Density-matrix bounds for the mercaptomethyl cation (H₂CSH⁺) as the orbital space grows

The model geometry is planar Cs, with these bond lengths in Å: C–S 1.62; C–H1 1.09; C–H2 1.09; S–H3 1.36. Angles: H1–C–S 117°, H2–C–S 124°, H3–S–C 99°. Dihedral: H1–C–S–H3 180°. H(M) is the Coulomb Hamiltonian of 10 electrons in the 5 highest filled orbitals of restricted Hartree–Fock/cc-pVDZ and the first M − 5 of their MP2 natural virtual orbitals, with 7 inner orbitals (6 a′, 1 a″) kept full. This finite model is defined by its integrals in double precision, and its lower bounds say nothing about the continuum.

Orbitals (Cs labels; main atomic weights; outer means beyond the valence shells):
1 (a′): σ(C–H, S–H); C 2s 26%, S 3s 23%, H1 1s 11%
2 (a′): σ(C–H2); C 2p 49%, S 3p 18%, H2 1s 18%
3 (a′): σ(C–S, C–H1); C 2p 42%, S 3p 28%
4 (a′): σ(C–H2, S–H3); S 3p 59%, S 3s 12%
5 (a″): π(C–S); S 3p 71%, C 2p 28%
6 (a″): π*(C–S); C 2p 66%, S 3p 27%
7 (a′): σ*(C–S); S 3p 47%, C 2p 24%
8 (a′): σ*(S–H3); H3 1s 31%, S 3p 22%, non-valence 27%
9 (a′): σ*(C–H); C 2p 27%, H2 1s 22%, H1 1s 19%, non-valence 28%
10 (a′): outer C p
11 (a′): σ*(C–H); C 2s 29%, H2 1s 27%, H1 1s 26%

E(M) is its lowest singlet eigenvalue, in millihartree (mEh) from the Hartree–Fock determinant Φ, at −436.8346 hartree. How tight are the lower bounds at M = 6, 7, 8, 9, 10 and 11, and does a bound for one space hold in the next?

Energy bounds are rounded outwards (lower ones down, upper ones up), and the tabulated MP2, CCSD and CCSD(T) energies towards E. The gaps and percentages that follow come from the printed numbers, and are rounded up where marked ≤.

⟨H⟩ is linear in the one- and two-electron density matrices (the moments), so its minimum under conditions that every state obeys is a lower bound, here certified in interval arithmetic. The minimizing moments are called the optimum. With annihilators a, occupations n = a†a and their total N, ⟨B†B⟩ ≥ 0 for any linear combination B of monomials aa (D), a†a† (Q) or a†a (G). For aaa (T1) or a†aa (T2), the three-electron terms cancel in ⟨B†B + BB†⟩ ≥ 0. The moments are spin-invariant, and obey the sum rules ⟨X(N − 10)⟩ = ⟨XS_z⟩ = 0 for X = 1 or a†a.

The MP2 occupations of orbitals 6 to 11 are 0.044, 0.026, 0.017, 0.014, 0.011, 0.010. Full CI gives the trial states Ψ, which are numerically exact.
M | determinants | totally symmetric singlet functions | distinct moments | E ≤
6 | C(6,5)² = 36 | 13 | 204 | −22.1627
7 | C(7,5)² = 441 | 106 | 365 | −44.9767
8 | C(8,5)² = 3,136 | 616 | 616 | −62.192
9 | C(9,5)² = 15,876 | 2,744 | 990 | −75.860
10 | C(10,5)² = 63,504 | 9,996 | 1,526 | −92.15
11 | C(11,5)² = 213,444 | 31,248 | 2,269 | −114.48

Lower bounds, each with its gap over the correlation energy −E(M) and its seconds (– was not run):
M | DQ | DQG | DQG+T1 | DQG+T1+T2
6 | −22.1628 (≤ 0.00046%, 0.08) | −22.1628 (≤ 0.00046%, 0.1) | −22.1628 (≤ 0.00046%, 0.3) | −22.1628 (≤ 0.00046%, 0.9)
7 | −140.8 (213%, 0.2) | −47.11 (4.7%, 0.3) | −46.257 (2.8%, 0.5) | −45.0208 (0.098%, 3.4)
8 | −241.0 (288%, 0.3) | −71.54 (15%, 0.6) | −65.53 (5.4%, 1.4) | −62.406 (0.34%, 11)
9 | −503 (563%, 0.9) | −96.3 (27%, 1.4) | −83.42 (10%, 3.7) | −76.315 (0.60%, 34)
10 | −845 (817%, 3.2) | −117.7 (28%, 5.0) | −101.88 (11%, 7.9) | –
11 | −1507 (1216%, 7.4) | −148.0 (29%, 9.6) | −127.98 (12%, 19) | –
At M = 6 there are only two holes, for which Q is exact.

At M = 7 (moments are uncertified), the DQG optimum violates T1, for example on orbitals 1 [σ(C–H, S–H)], 3 [σ(C–S, C–H1)], 4 [σ(C–H2, S–H3)], 5 [π(C–S)], 6 [π*(C–S)] and 7 [σ*(C–S)]. Take B₁ = a₅↑a₁↓a₁↑, B₂ = a₇↑a₆↑a₃↓, B₃ = a₇↑a₆↑a₄↓ and B₄ = a₆↓a₆↑a₅↑, with {B₁†, B₂} = {B₁†, B₃} = 0 (braces are anticommutators).
rounded mean of | Ψ | DQG
{B₁†, B₁} = n₁↑n₁↓n₅↑ + (1−n₁↑)(1−n₁↓)(1−n₅↑) = 1 − n₁↑ − n₁↓ − n₅↑ + n₁↑n₁↓ + n₁↑n₅↑ + n₁↓n₅↑ | 0.96852 | 0.96665
{B₂†, B₂} = n₃↓n₆↑n₇↑ + (1−n₃↓)(1−n₆↑)(1−n₇↑) | 0.00454 | 0.00531
{B₃†, B₃} = n₄↓n₆↑n₇↑ + (1−n₄↓)(1−n₆↑)(1−n₇↑) | 0.00380 | 0.00453
{B₄†, B₄} = n₅↑n₆↑n₆↓ + (1−n₅↑)(1−n₆↑)(1−n₆↓) | 0.00287 | 0.00244
{B₁†, B₄} = [n₅↑ + (1−n₅↑)]a†₁↑a†₁↓a₆↓a₆↑ = a†₁↑a†₁↓a₆↓a₆↑ | −0.02852 | −0.03179
{B₂†, B₃} = [n₆↑n₇↑ − (1−n₆↑)(1−n₇↑)]a†₃↓a₄↓ = −(1 − n₆↑ − n₇↑)a†₃↓a₄↓ | −0.00097 | −0.00040
{B₂†, B₄} = [n₆↑ + (1−n₆↑)]a†₃↓a†₇↑a₆↓a₅↑ = a†₃↓a†₇↑a₆↓a₅↑ | −0.00164 | −0.00223
{B₃†, B₄} = [n₆↑ + (1−n₆↑)]a†₄↓a†₇↑a₆↓a₅↑ = a†₄↓a†₇↑a₆↓a₅↑ | 0.00168 | 0.00190
For B = B₁ + 9B₂ − 9B₃ + 24B₄, the last column gives ⟨B†B + BB†⟩ = 0.96665 + 81×0.00531 + 81×0.00453 + 576×0.00244 − 48×0.03179 + 162×0.00040 − 432×0.00223 − 432×0.00190 = −0.07615, against 0.65112 in Ψ. Alone, this 4×4 block gains next to nothing.

At M = 7, the DQG optimum violates T2, for example on orbitals 5 [π(C–S)], 6 [π*(C–S)] and 7 [σ*(C–S)]. Take B₁ = a†₆↓a₇↑a₅↑, B₂ = a†₆↓a₇↑a₆↑ and B₃ = a†₇↓a₆↑a₅↑.
rounded mean of | Ψ | DQG
{B₁†, B₁} = n₅↑(1−n₆↓)n₇↑ + (1−n₅↑)n₆↓(1−n₇↑) = n₆↓ − n₅↑n₆↓ + n₅↑n₇↑ − n₆↓n₇↑ | 0.0271 | 0.0288
{B₂†, B₂} = n₆↑(1−n₆↓)n₇↑ + (1−n₆↑)n₆↓(1−n₇↑) | 0.0064 | 0.0060
{B₃†, B₃} = n₅↑n₆↑(1−n₇↓) + (1−n₅↑)(1−n₆↑)n₇↓ | 0.0028 | 0.0012
{B₁†, B₂} = [(1−n₆↓)n₇↑ − n₆↓(1−n₇↑)]a†₅↑a₆↑ = −(n₆↓ − n₇↑)a†₅↑a₆↑ | 0.0055 | 0.0076
{B₁†, B₃} = −[n₅↑ + (1−n₅↑)]a†₇↑a†₇↓a₆↓a₆↑ = −a†₇↑a†₇↓a₆↓a₆↑ | −0.0053 | −0.0053
{B₂†, B₃} = [n₆↑ + (1−n₆↑)]a†₇↑a†₇↓a₆↓a₅↑ = a†₇↑a†₇↓a₆↓a₅↑ | −0.0004 | 0.0008
For B = B₁ − B₂ + 3B₃, the last column gives ⟨B†B + BB†⟩ = 0.0288 + 0.0060 + 9×0.0012 − 2×0.0076 − 6×0.0053 − 6×0.0008 = −0.0062, against 0.0183 in Ψ. Alone, this 3×3 block gives E ≥ −47.08, closing 1.4% of the gap.

At M = 8, the DQG optimum violates T1, for example on orbitals 5 [π(C–S)], 6 [π*(C–S)] and 8 [σ*(S–H3)]. For B = a₈↑a₆↑a₅↑, {B†, B} = n₅↑n₆↑n₈↑ + (1−n₅↑)(1−n₆↑)(1−n₈↑) = 1 − n₅↑ − n₆↑ − n₈↑ + n₅↑n₆↑ + n₅↑n₈↑ + n₆↑n₈↑ has the mean 0.0004 in Ψ, but −0.0007 in that optimum. Alone, this inequality gains next to nothing.

At M = 8, the DQG optimum violates T2, for example on orbitals 5 [π(C–S)], 6 [π*(C–S)], 7 [σ*(C–S)] and 8 [σ*(S–H3)]. Take B₁ = a†₈↓a₇↑a₆↑, B₂ = a†₇↓a₇↑a₆↑ and B₃ = a†₅↓a₆↑a₅↑.
rounded mean of | Ψ | DQG
{B₁†, B₁} = n₆↑n₇↑(1−n₈↓) + (1−n₆↑)(1−n₇↑)n₈↓ = n₈↓ + n₆↑n₇↑ − n₆↑n₈↓ − n₇↑n₈↓ | 0.0094 | 0.0061
{B₂†, B₂} = n₆↑n₇↑(1−n₇↓) + (1−n₆↑)(1−n₇↑)n₇↓ | 0.0069 | 0.0035
{B₃†, B₃} = n₅↑(1−n₅↓)n₆↑ + (1−n₅↑)n₅↓(1−n₆↑) | 0.0018 | 0.0017
{B₁†, B₂} = −[n₆↑n₇↑ − (1−n₆↑)(1−n₇↑)]a†₇↓a₈↓ = (1 − n₆↑ − n₇↑)a†₇↓a₈↓ | −0.0011 | 0.0024
{B₁†, B₃} = −[n₆↑ + (1−n₆↑)]a†₅↓a†₇↑a₈↓a₅↑ = −a†₅↓a†₇↑a₈↓a₅↑ | 0.0007 | 0.0015
{B₂†, B₃} = −[n₆↑ + (1−n₆↑)]a†₅↓a†₇↑a₇↓a₅↑ = −a†₅↓a†₇↑a₇↓a₅↑ | −0.0007 | −0.0026
For B = B₁ − 2B₂ − 2B₃, the last column gives ⟨B†B + BB†⟩ = 0.0061 + 4×0.0035 + 4×0.0017 − 4×0.0024 − 4×0.0015 − 8×0.0026 = −0.0095, against 0.0402 in Ψ. Alone, this 3×3 block gives E ≥ −71.50, closing 0.4% of the gap.

The best bounds enclose the fall in E at each step. The last two columns name the first trial state that lies below the smaller space's lower bound.
step | at least | at most | undercuts DQG | undercuts DQ
6 → 7 | −22.1628 − (−44.9767) = 22.8139 | −22.1627 − (−45.0208) = 22.8581 | M = 7 | M = 7
7 → 8 | −45.0208 − (−62.192) = 17.1712 | −44.9767 − (−62.406) = 17.4293 | M = 8 | none here
8 → 9 | −62.406 − (−75.860) = 13.454 | −62.192 − (−76.315) = 14.123 | M = 9 | none here
9 → 10 | −76.315 − (−92.15) = 15.835 | −75.860 − (−101.88) = 26.02 | M = 11 | none here
10 → 11 | −101.88 − (−114.48) = 12.6 | −92.15 − (−127.98) = 35.83 | none here | none here
So a bound does not carry over: the best one for M = 6, 7, 8, 9 or 10 is provably false in the next space.

Floating-point approximations, and the side of E(M) on which the bounds put them:
M | MP2 | CCSD | CCSD(T)
6 | −13.3 above | −22.1627 undecided | −22.1627 undecided
7 | −34.3 above | −44.44 above | −44.77 above
8 | −46.8 above | −61.44 above | −61.94 above
9 | −60.0 above | −74.81 above | −75.56 above
10 | −76.2 above | −90.74 above | −91.76 above
11 | −94.0 above | −112.78 above | −114.00 above
With all 35 virtual orbitals, MP2 gives −211.9.